Sobolev-type inequalities for a cubic potential on the line

(a) A particle on the line has H = −d²/dx² + V with V = |x|³/4 + x² + |x|/2 (ħ²/2m = 1). E₀ is its lowest energy among odd states. Bound E₀ from below by integrals over the classically allowed region.
(b) As in (a), with V = 9|x|³ + x² + |x|/2.

Bounds are rounded outwards (lower ones down, upper ones up), and integrals are rounded up. Gaps and percentages come from the rounded numbers as printed.

(a) Writing ψ = xf(|x|) makes f a radial function in 3 dimensions, with ∇²f = f″ + 2f′/x and weight x². Below, x stands for |x|.

On the line, a well −v binds with energy at most κ², where κ^(2p − 1) = Cₚ∫vᵖ, C₁ = 1/2, C₂ = 3/16 and C₃ = 5/36 (Keller's sharp form of Sobolev's inequality). In the variable ln x, H ≥ μ says that the well x²(μ − V) binds with κ ≤ 1/2. V increases, so for μ = V(R) it is enough that Cₚ∫x^(2p − 1)(μ − V)ᵖ dx over (0, R) is at most (1/2)^(2p − 1).

With x = Rs, μ − V = a(1 − s³) + b(1 − s²) + k(1 − s), where a = R³/4, b = R² and k = R/2. Let Iₚ = ∫x^(2p − 1)(μ − V)ᵖ over (0, R).

I₁ = R²(3a/10 + b/4 + k/6) = 3R⁵/40 + R⁴/4 + R³/12. At R = 1.24, with each term rounded up, that is at most 0.2199 + 0.5911 + 0.1589 = 0.9699, within the allowed 1, so E₀ ≥ (1/4)·1.24³ + 1.24² + (1/2)·1.24 > 2.6342.

I₂ = R⁴(9a²/140 + 13ab/126 + 9ak/140 + b²/24 + 11bk/210 + k²/60) = 9R¹⁰/2240 + 13R⁹/504 + 167R⁸/3360 + 11R⁷/420 + R⁶/240. At R = 1.24, with each term rounded up, that is at most 0.0346 + 0.1788 + 0.2779 + 0.1181 + 0.0152 = 0.6246, within the allowed 2/3, so E₀ ≥ (1/4)·1.24³ + 1.24² + (1/2)·1.24 > 2.6342.

I₃ = R⁶(a³/60 + 73a²b/1848 + 131a²k/5460 + 269ab²/8580 + 59abk/1540 + 109ak²/9240 + b³/120 + 71b²k/4620 + bk²/105 + k³/504) = R¹⁵/3840 + 73R¹⁴/29568 + 3301R¹³/384384 + 97R¹²/7392 + 83R¹¹/9856 + R¹⁰/420 + R⁹/4032. At R = 1.15, with each term rounded up, that is at most 0.0022 + 0.0175 + 0.0529 + 0.0703 + 0.0392 + 0.0097 + 0.0009 = 0.1927, within the allowed 9/40, so E₀ ≥ (1/4)·1.15³ + 1.15² + (1/2)·1.15 = 72887/32000 > 2.2777.

Upper bound. The mean energy of any trial state is at least E₀. The state f = e^(−a²x²/2) has ⟨xⁿ⁺²⟩/⟨xⁿ⟩ = (n + 3)/(2a²) and ⟨x⟩ = 2/(√π·a), and kinetic energy 3a²/2. So ⟨H⟩ = 3a²/2 + 1/(√π·a³) + 3/(2a²) + 1/(√π·a), which has a minimum near a = 1.14, and a = 7/6 gives E₀ ≤ 49/24 + 216/(343√π) + 54/49 + 6/(7√π) < 3.9826.

So 2.6342 ≤ E₀ ≤ 3.9826, a gap of 34% of the height above the bottom of the well. Numerically (uncertified) E₀ ≈ 3.97893. On the same scale the lower bounds 2.6342, 2.6342 and 2.2777 miss it by 34%, 34% and 43%, and the upper by 0.092%.

(b) With x = Rs, μ − V = a(1 − s³) + b(1 − s²) + k(1 − s), where a = 9R³, b = R² and k = R/2.

I₁ = R²(3a/10 + b/4 + k/6) = 27R⁵/10 + R⁴/4 + R³/12. At R = 0.79, with each term rounded up, that is at most 0.8309 + 0.0974 + 0.0411 = 0.9694, within the allowed 1, so E₀ ≥ 9·0.79³ + 0.79² + (1/2)·0.79 > 5.456.

I₂ = R⁴(9a²/140 + 13ab/126 + 9ak/140 + b²/24 + 11bk/210 + k²/60) = 729R¹⁰/140 + 13R⁹/14 + 139R⁸/420 + 11R⁷/420 + R⁶/240. At R = 0.79, with each term rounded up, that is at most 0.4931 + 0.1113 + 0.0503 + 0.0051 + 0.0011 = 0.6609, within the allowed 2/3, so E₀ ≥ 9·0.79³ + 0.79² + (1/2)·0.79 > 5.456.

I₃ = R⁶(a³/60 + 73a²b/1848 + 131a²k/5460 + 269ab²/8580 + 59abk/1540 + 109ak²/9240 + b³/120 + 71b²k/4620 + bk²/105 + k³/504) = 243R¹⁵/20 + 1971R¹⁴/616 + 10041R¹³/8008 + 167R¹²/924 + 23R¹¹/672 + R¹⁰/420 + R⁹/4032. At R = 0.74, with each term rounded up, that is at most 0.1328 + 0.0473 + 0.0251 + 0.0049 + 0.0013 + 0.0002 + 0.0001 = 0.2117, within the allowed 9/40, so E₀ ≥ 9·0.74³ + 0.74² + (1/2)·0.74 > 4.564.

Upper bound. The state f = e^(−a²x²/2) has ⟨xⁿ⁺²⟩/⟨xⁿ⟩ = (n + 3)/(2a²) and ⟨x⟩ = 2/(√π·a), and kinetic energy 3a²/2. So ⟨H⟩ = 3a²/2 + 36/(√π·a³) + 3/(2a²) + 1/(√π·a), which has a minimum near a = 1.87, and a = 11/6 gives E₀ ≤ 121/24 + 7776/(1331√π) + 54/121 + 6/(11√π) < 9.092.

So 5.456 ≤ E₀ ≤ 9.092, a gap of 40% of the height above the bottom of the well. Numerically (uncertified) E₀ ≈ 9.0603. On the same scale the lower bounds 5.456, 5.456 and 4.564 miss it by 40%, 40% and 50%, and the upper by 0.35%.